Quenched free energy of a disordered helix–coil chain

In this Zimm–Bragg model each unit of an infinite polymer is coil or helix. A step adds a unit, with weight u if coil or v if helix, times x unless it is the first unit of a helix. Steps are independently of type A with (u, v) = (1, 4) or B with (u, v) = (4, 1), equally likely, and x = 2 throughout. Bound γ = lim ⟨ln Z⟩/N = −βf per step.

Bounds are rounded outwards (lower ones down, upper ones up), as are the least and greatest ratios below. Gaps come from the printed numbers.

The state is the last unit, coil or helix. From the old state (row) to the new (column), the transfer matrices are A = [2 4; 2 8] and B = [8 1; 8 2].

By Jensen, averaging Z itself bounds γ from above: (1/2)A + (1/2)B = [10 5; 10 10]/2 has the characteristic polynomial 2λ² − 20λ + 25 and top eigenvalue (10 + 5√2)/2 ≈ 8.5355, so γ ≤ 2.1443. Multiplying each type's matrix by some c > 0 only adds ⟨ln c⟩ to γ, but can improve this annealed bound (Morita). Here that gains nothing. Such weights on runs of 2, 3 and 4 steps give 2.142353, 2.1423296 and 2.1423293. From below, ln Z is convex in the entries' logarithms, so each entry may be replaced by its geometric mean: [4 2; 4 4] has eigenvalue 6.8284, and γ ≥ 1.9210.

End the product of matrices with the column e = (2, 3), which doesn't change γ. A step M after the k steps W multiplies Z by a weighted mean of the ratios of WMe's components to We's, whatever came earlier. So the mean logarithms of the least and greatest ratio bound γ.
k = 0: Ae = (16, 28): 8 to 28/3; Be = (19, 22): 22/3 to 19/2. So (1/2) ln 8 + (1/2) ln(22/3) ≤ γ ≤ (1/2) ln(28/3) + (1/2) ln(19/2), or 2.035 ≤ γ ≤ 2.243.
k = 1: AAe = (144, 256): 9 to 64/7; ABe = (126, 214): 107/14 to 63/8; BAe = (156, 184): 156/19 to 92/11; BBe = (174, 196): 98/11 to 174/19. So (1/4) ln 9 + (1/4) ln(107/14) + (1/4) ln(156/19) + (1/4) ln(98/11) ≤ γ ≤ (1/4) ln(64/7) + (1/4) ln(63/8) + (1/4) ln(92/11) + (1/4) ln(174/19), or 2.130 ≤ γ ≤ 2.154.
k = 2: AAAe = (1312, 2336): 82/9 to 73/8; AABe = (1108, 1964): 491/64 to 277/36; ABAe = (1048, 1784): 524/63 to 892/107; ABBe = (1132, 1916): 958/107 to 566/63; BAAe = (1408, 1664): 352/39 to 208/23; BABe = (1222, 1436): 359/46 to 47/6; BBAe = (1432, 1616): 716/87 to 404/49; BBBe = (1588, 1784): 446/49 to 794/87. So 2.1410 ≤ γ ≤ 2.1437.
k = 3: AAAAe = (11968, 21312): 374/41 to 666/73; AAABe = (10072, 17928): 7.674 to 7.677; AABAe = (9232, 16368): 8.332 to 8.335; AABBe = (9928, 17592): 8.957 to 8.961; ABAAe = (9472, 16128): 9.038 to 9.041; ABABe = (8188, 13932): 7.809 to 7.813; ABBAe = (9328, 15792): 8.240 to 8.243; ABBBe = (10312, 17448): 9.106 to 9.110; BAAAe = (12832, 15168): 401/44 to 237/26; BAABe = (10828, 12792): 123/16 to 7.691; BABAe = (10168, 11952): 8.320 to 8.324; BABBe = (10972, 12888): 8.974 to 422/47; BBAAe = (12928, 14592): 9.027 to 912/101; BBABe = (11212, 12648): 7.826 to 7.830; BBBAe = (13072, 14688): 8.231 to 8.234; BBBBe = (14488, 16272): 9.121 to 9.124. The unrounded ratios give 2.14218 ≤ γ ≤ 2.14248.

Gaps are relative to the plain annealed bound's excess over the last row's midpoint, 0.0020.
k | sequences | γ ≥ | γ ≤ | gap | time
3 | 16 | 2.14218 | 2.14248 | 15% | <0.01 s
4 | 32 | 2.142313 | 2.142345 | 1.6% | <0.01 s
5 | 64 | 2.1423275 | 2.1423311 | 0.18% | <0.01 s
6 | 128 | 2.14232906 | 2.14232946 | 0.020% | <0.01 s

The periodic chain AB = [48 10; 80 18] grows at 2.0873 per step, below γ. Long pure stretches, with eigenvalues 5 + √17 and 5 + √17, give 2.2108, above γ.